Example 1. Does an added electron lower the energy: formyl chloride, in def2-SVP

Formyl chloride (CHClO, SMILES O=CCl). Its nuclei are fixed at these points, in Å:
O −0.333 −1.56 0
C 0.423 −0.654 0
Cl −0.082 1.008 0
H 1.517 −0.724 0
We keep 18 electrons in 44 localized RHF/def2-SVP orbitals, and freeze 14 core electrons. Filled in Hartree–Fock: 1 = sp(O), 2 = p(O), 3 = σ(O–C), 4 = πz(O–C), 5 = σ(C–Cl), 6 = σ(C–H), 7 = s(Cl), 8 = pz(Cl), 9 = p(Cl). Empty: 10 = σ*(O–C), 11 = πz*(O–C), 12 = σ*(C–Cl), 13 = σ*(C–H). Outer (empty, and beyond the valence shells): 14–22 = s, px, py, pz, dxy, dyz, dz², dxz, dx²−y² on O; 23–31 = s, px, py, pz, dxy, dyz, dz², dxz, dx²−y² on C; 32–40 = s, px, py, pz, dxy, dyz, dz², dxz, dx²−y² on Cl; 41–44 = s, px, py, pz on H.

H is the Hamiltonian in these orbitals, defined by its integrals rounded to doubles, and E(18) is its lowest singlet energy with 18 electrons and E(19) its lowest doublet energy with 19, in this finite basis and not the continuum. Energies are in millihartree, measured from the Hartree–Fock energy, rounded to −572.56482 hartree. Hartree–Fock means the solution that our iterations reach, which need not be the lowest. Bounds are proved, rounding errors included, and other numbers are only computed. The bounds on each energy are rounded outwards, and their sums and differences come from the printed numbers. A solve can stop short of its optimum, usually by under 0.1 millihartree, so two solves of the same program can differ slightly. We want D = E(19) − E(18).

On the diagonal of the Fock matrix, the highest occupied orbitals are p(Cl) at −489, pz(Cl) at −498 and p(O) at −556, and the lowest empty ones are πz*(O–C) at 180, σ*(C–Cl) at 336 and outer s(H) at 518. For E(19), the part of Hartree–Fock below is played by a low determinant that we get from it by adding 11↑.

A lower bound L comes from a semidefinite program that writes H − L as a sum of squares, plus terms that vanish at this electron number and spin. The P, Q and G conditions supply the squares O†O in which O is a sum of terms a_p a_q (P), of terms a†_p a†_q (Q), or of terms a†_p a_q and a constant (G). The T2′ condition supplies (C + u)†(C + u) + (C + v)(C + v)†, whose three-body parts cancel. Here C is a sum of cubic terms a†_p a_q a_r, and u and v are sums of single annihilators. For a singlet we use the doublet part of T2′, in which C has spin ½, and otherwise its terms that change S_z by ½, in the state with S_z = S. The dual program minimizes the energy over one- and two-electron density matrices that give the vanishing terms a zero mean and no allowed square a negative one. No real state need have these relaxed density matrices. A square's mean is a quadratic form in its coefficients, so each condition says that this form's matrix has no negative eigenvalue. To write it, we normal-order the terms with respect to Hartree–Fock, and count distinct products of spin-orbital operators as orthonormal.

Upper bounds come from selected-CI trial states. For each energy we try two or more choices of orbitals and starting point, suggested by a rough solve with T2′ in full, and keep the most promising.

Errors don't cancel when we bound each energy separately: a lower bound on D needs lower bounds on the energies that it adds and upper bounds on those that it subtracts. We first compute a series of bounds on each energy, from cheap to costly. To see which of them matter for D, we then start from the cheapest and bring in the others one at a time. Each step goes where the slack is, as judged from the bounds already in use. We estimate each energy as its trial state's plus the second-order perturbation correction, and a bound's slack as its distance from that estimate. If a lower bound passes the estimate, we measure the slack from that bound instead. Where a second-order correction has too many terms to sum, we estimate it from a random sample of them. Until the sign of D is proved, we aim to prove the sign of its present estimate. A lower bound is raised by allowing T2′ on more index triples pqr, with any u and v. Occupied means filled or half filled in Hartree–Fock, and outer orbitals are the empty ones beyond the valence shells. We give the lowest eigenvalue of that T2′ matrix at the previous lower bound's relaxed density matrices, in thousandths. A negative eigenvalue is a violation, and any above −0.05 is shown as 0.

We start with the smallest trial states, and the lower bounds from P, Q and G alone:
energy | determinants | in | upper bound | correction | estimate | lower bound
E(18) | 3,000 | localized orbitals | −373.39 | −88.10 | −461.49 | −629.79
E(19) | 3,000 | localized orbitals | −248.45 | −126.52 | −374.97 | −557.44
So D ≥ −557.44 + 373.39 = −184.05 and D ≤ −248.45 + 629.79 = 381.34, and we estimate D ≈ 86.52.

Step 1, aiming to prove D > 0. The slack that we can reduce is 88.10 above E(18) and 182.47 below E(19).
We take the next lower bound on E(19), which allows T2′ on the 4400 triples with q and r occupied, where the lowest eigenvalue is −24.2. Then E(19) ≥ −497.21, which gains 60.23.
So D ≥ −497.21 + 373.39 = −123.82.

Step 2, aiming to prove D > 0. The slack that we can reduce is 88.10 above E(18) and 122.24 below E(19).
We take the next lower bound on E(19), which allows T2′ on the 34320 triples with q or r occupied, where the lowest eigenvalue is −20.8. Then E(19) ≥ −422.98, which gains 74.23.
So D ≥ −422.98 + 373.39 = −49.59.

Step 3, aiming to prove D > 0. The slack that we can reduce is 88.10 above E(18) and 48.01 below E(19).
We take the next trial state for E(18), of about 15,000 determinants. Then E(18) ≤ −419.79, which gains 46.40, and the correction of −54.32 makes the estimate −474.11.
So D ≥ −422.98 + 419.79 = −3.19.

Step 4, aiming to prove D > 0. The slack that we can reduce is 54.32 above E(18) and 48.01 below E(19).
We take the next trial state for E(18), of about 300,000 determinants. Then E(18) ≤ −453.20, which gains 33.41, and the correction of −23.74 makes the estimate −476.94.
So D ≥ −422.98 + 453.20 = 30.22.

That proves that adding an electron to make a doublet raises the energy in this basis. We go on to narrow the interval.

Step 5. The slack that we can reduce is 152.85 below E(18), 23.74 above E(18), 48.01 below E(19) and 126.52 above E(19).
We take the next lower bound on E(18), which allows T2′ on the 3564 triples with q and r occupied, where the lowest eigenvalue is −23.2. Then E(18) ≥ −573.93, which gains 55.86.
So D ≤ −248.45 + 573.93 = 325.48.

Step 6. The slack that we can reduce is 96.99 below E(18), 23.74 above E(18), 48.01 below E(19) and 126.52 above E(19).
We take the next trial state for E(19), of about 30,000 determinants. Then E(19) ≤ −325.22, which gains 76.77, and the correction of −60.52 makes the estimate −385.74.
So D ≤ −325.22 + 573.93 = 248.71.

Step 7. The slack that we can reduce is 96.99 below E(18), 23.74 above E(18), 37.24 below E(19) and 60.52 above E(19).
We take the next lower bound on E(18), which allows T2′ on the 31284 triples with q or r occupied, where the lowest eigenvalue is −18.5. Then E(18) ≥ −505.12, which gains 68.81.
So D ≤ −325.22 + 505.12 = 179.90.

Step 8. The slack that we can reduce is 28.18 below E(18), 23.74 above E(18), 37.24 below E(19) and 60.52 above E(19).
We take the next trial state for E(19), of about 600,000 determinants. Then E(19) ≤ −368.01, which gains 42.79, and the correction of −30.60 makes the estimate −398.61.
So D ≤ −368.01 + 505.12 = 137.11.

Step 9. The slack that we can reduce is 28.18 below E(18), 23.74 above E(18), 24.37 below E(19) and 30.60 above E(19).
We take the next trial state for E(19), of about 2.2 million determinants. Then E(19) ≤ −379.31, which gains 11.30, and the correction of −18.61 makes the estimate −397.92.
So D ≤ −379.31 + 505.12 = 125.81.

Step 10. The slack that we can reduce is 28.18 below E(18), 23.74 above E(18) and 25.06 below E(19).
We take the next lower bound on E(18), which allows T2′ on all 85184 triples, where the lowest eigenvalue is −6.3. Then E(18) ≥ −485.76, which gains 19.36.
So D ≤ −379.31 + 485.76 = 106.45.

Step 11. The slack that we can reduce is 23.74 above E(18) and 25.06 below E(19).
We take the next lower bound on E(19), which allows T2′ on all 85184 triples, where the lowest eigenvalue is −7.1. Then E(19) ≥ −404.83, which gains 18.15.
So D ≥ −404.83 + 453.20 = 48.37.

Step 12. The slack that we can reduce is 23.74 above E(18).
We take the next trial state for E(18), of about 1.5 million determinants. Then E(18) ≤ −464.46, which gains 11.26, and the correction of −13.99 makes the estimate −478.45.
So D ≥ −404.83 + 464.46 = 59.63.

Step 13. The slack that we can reduce is 13.99 above E(18).
We take the next trial state for E(18), of about 2.7 million determinants. Then E(18) ≤ −467.85, which gains 3.39, and the correction of −10.13 makes the estimate −477.98.
So D ≥ −404.83 + 467.85 = 63.02.

In the end 63.02 ≤ D ≤ 106.45, which is about 1.71 to 2.90 eV. The estimated slack that remains is 14.69 in the lower bounds and 28.74 in the upper bounds.

From the best trial state for E(18) to that for E(19), the occupations that change most are πz*(O–C) by +0.88.

Example 2. Bounding the triplet–singlet gap: AlP at 2.85 Å, in cc-pVDZ

The definitions and methods carry over from above, with every symbol now referring to this example.

AlP, with its nuclei 2.85 Å apart along z. We keep 8 electrons in 26 localized ROHF/cc-pVDZ orbitals of the triplet, and freeze 20 core electrons. Filled in Hartree–Fock: 1 = s(Al), 2 = s(P), 3 = px(P). Half filled: 4 = σ(Al–P), 5 = py(P). Empty: 6 = px(Al), 7 = py(Al), 8 = σ*(Al–P). Outer (empty, and beyond the valence shells): 9–17 = s, px, py, pz, dxy, dyz, dz², dxz, dx²−y² on Al; 18–26 = s, px, py, pz, dxy, dyz, dz², dxz, dx²−y² on P.

H is the Hamiltonian in these orbitals, defined by its integrals rounded to doubles, and E(triplet) and E(singlet) are its lowest energies at those spins, in this finite basis and not the continuum. Energies are in millihartree, measured from the Hartree–Fock energy, rounded to −582.56750 hartree. We want D = E(singlet) − E(triplet).

On the diagonal of the Fock matrix, the highest occupied orbitals are px(P)↓ at −234, px(P)↑ at −271 and py(P)↑ at −324, and the lowest empty ones are py(Al)↑ at 18, px(Al)↑ at 23 and σ(Al–P)↓ at 31. For E(singlet), the part of Hartree–Fock below is played by a low determinant that we get from it by removing 3↑ and adding 4↓.

We start with the smallest trial states, and the lower bounds from P, Q and G alone:
energy | determinants | in | upper bound | correction | estimate | lower bound
E(triplet) | 2,000 | localized orbitals | −178.27 | −16.13 | −194.40 | −238.49
E(singlet) | 997 | natural orbitals | −102.40 | −54.99 | −157.39 | −223.80
So D ≥ −223.80 + 178.27 = −45.53 and D ≤ −102.40 + 238.49 = 136.09, and we estimate D ≈ 37.01.

Step 1, aiming to prove D > 0. The slack that we can reduce is 16.13 above E(triplet) and 66.41 below E(singlet).
We take the next lower bound on E(singlet), which allows T2′ on the 650 triples with q and r occupied, where the lowest eigenvalue is −29.0. Then E(singlet) ≥ −203.18, which gains 20.62.
So D ≥ −203.18 + 178.27 = −24.91.

Step 2, aiming to prove D > 0. The slack that we can reduce is 16.13 above E(triplet) and 45.79 below E(singlet).
We take the next lower bound on E(singlet), which allows T2′ on the 3968 triples with at most one outer index, where the lowest eigenvalue is −45.0. Then E(singlet) ≥ −177.25, which gains 25.93.
So D ≥ −177.25 + 178.27 = 1.02.

That proves that the triplet lies below the singlet. We go on to narrow the interval.

Step 3. The slack that we can reduce is 44.09 below E(triplet), 16.13 above E(triplet), 19.86 below E(singlet) and 54.99 above E(singlet).
We take the next trial state for E(singlet), of about 10,000 determinants. Then E(singlet) ≤ −144.94, which gains 42.54, and the correction of −11.19 makes the estimate −156.13.
So D ≤ −144.94 + 238.49 = 93.55.

Step 4. The slack that we can reduce is 44.09 below E(triplet), 16.13 above E(triplet), 21.12 below E(singlet) and 11.19 above E(singlet).
We take the next lower bound on E(triplet), which allows T2′ on the 650 triples with q and r occupied, where the lowest eigenvalue is −23.1. Then E(triplet) ≥ −225.72, which gains 12.77.
So D ≤ −144.94 + 225.72 = 80.78.

Step 5. The slack that we can reduce is 31.32 below E(triplet), 16.13 above E(triplet), 21.12 below E(singlet) and 11.19 above E(singlet).
We take the next lower bound on E(triplet), which allows T2′ on the 3968 triples with at most one outer index, where the lowest eigenvalue is −45.8. Then E(triplet) ≥ −206.90, which gains 18.82.
So D ≤ −144.94 + 206.90 = 61.96.

Step 6. The slack that we can reduce is 12.50 below E(triplet), 16.13 above E(triplet), 21.12 below E(singlet) and 11.19 above E(singlet).
We take the next lower bound on E(singlet), which allows T2′ on all 17576 triples, where the lowest eigenvalue is −9.8. Then E(singlet) ≥ −164.82, which gains 12.43.
So D ≥ −164.82 + 178.27 = 13.45.

Step 7. The slack that we can reduce is 12.50 below E(triplet), 16.13 above E(triplet) and 11.19 above E(singlet).
We take the next trial state for E(triplet), of about 40,000 determinants. Then E(triplet) ≤ −192.45, which gains 14.18, and the correction of −3.01 makes the estimate −195.46.
So D ≥ −164.82 + 192.45 = 27.63.

Step 8. The slack that we can reduce is 11.44 below E(triplet), 3.01 above E(triplet) and 11.19 above E(singlet).
We take the next lower bound on E(triplet), which allows T2′ on all 17576 triples, where the lowest eigenvalue is −10.4. Then E(triplet) ≥ −197.30, which gains 9.60.
So D ≤ −144.94 + 197.30 = 52.36.

Step 9. The slack that we can reduce is 3.01 above E(triplet) and 11.19 above E(singlet).
We take the next trial state for E(singlet), of about 50,000 determinants. Then E(singlet) ≤ −151.80, which gains 6.86, and the correction of −4.66 makes the estimate −156.46.
So D ≤ −151.80 + 197.30 = 45.50.

Step 10. The slack that we can reduce is 3.01 above E(triplet) and 4.66 above E(singlet).
We take the next trial state for E(singlet), of about 500,000 determinants. Then E(singlet) ≤ −156.07, which gains 4.27, and the correction of −0.66 makes the estimate −156.73.
So D ≤ −156.07 + 197.30 = 41.23.

Step 11. The slack that we can reduce is 3.01 above E(triplet) and 0.66 above E(singlet).
We take the next trial state for E(triplet), of about 800,000 determinants. Then E(triplet) ≤ −195.37, which gains 2.92, and the correction of −0.16 makes the estimate −195.53.
So D ≥ −164.82 + 195.37 = 30.55.

Step 12. The slack that we can reduce is 0.16 above E(triplet) and 0.66 above E(singlet).
We take the next trial state for E(singlet), of about 2 million determinants. Then E(singlet) ≤ −156.64, which gains 0.57, and the correction of −0.13 makes the estimate −156.77.
So D ≤ −156.64 + 197.30 = 40.66.

Step 13. The slack that we can reduce is 0.16 above E(triplet).
We take the next trial state for E(triplet), of about 2.2 million determinants. Then E(triplet) ≤ −195.49, which gains 0.12, and the correction of −0.04 makes the estimate −195.53.
So D ≥ −164.82 + 195.49 = 30.67.

In the end 30.67 ≤ D ≤ 40.66, which is about 0.83 to 1.11 eV. The estimated slack that remains is 9.82 in the lower bounds and 0.17 in the upper bounds.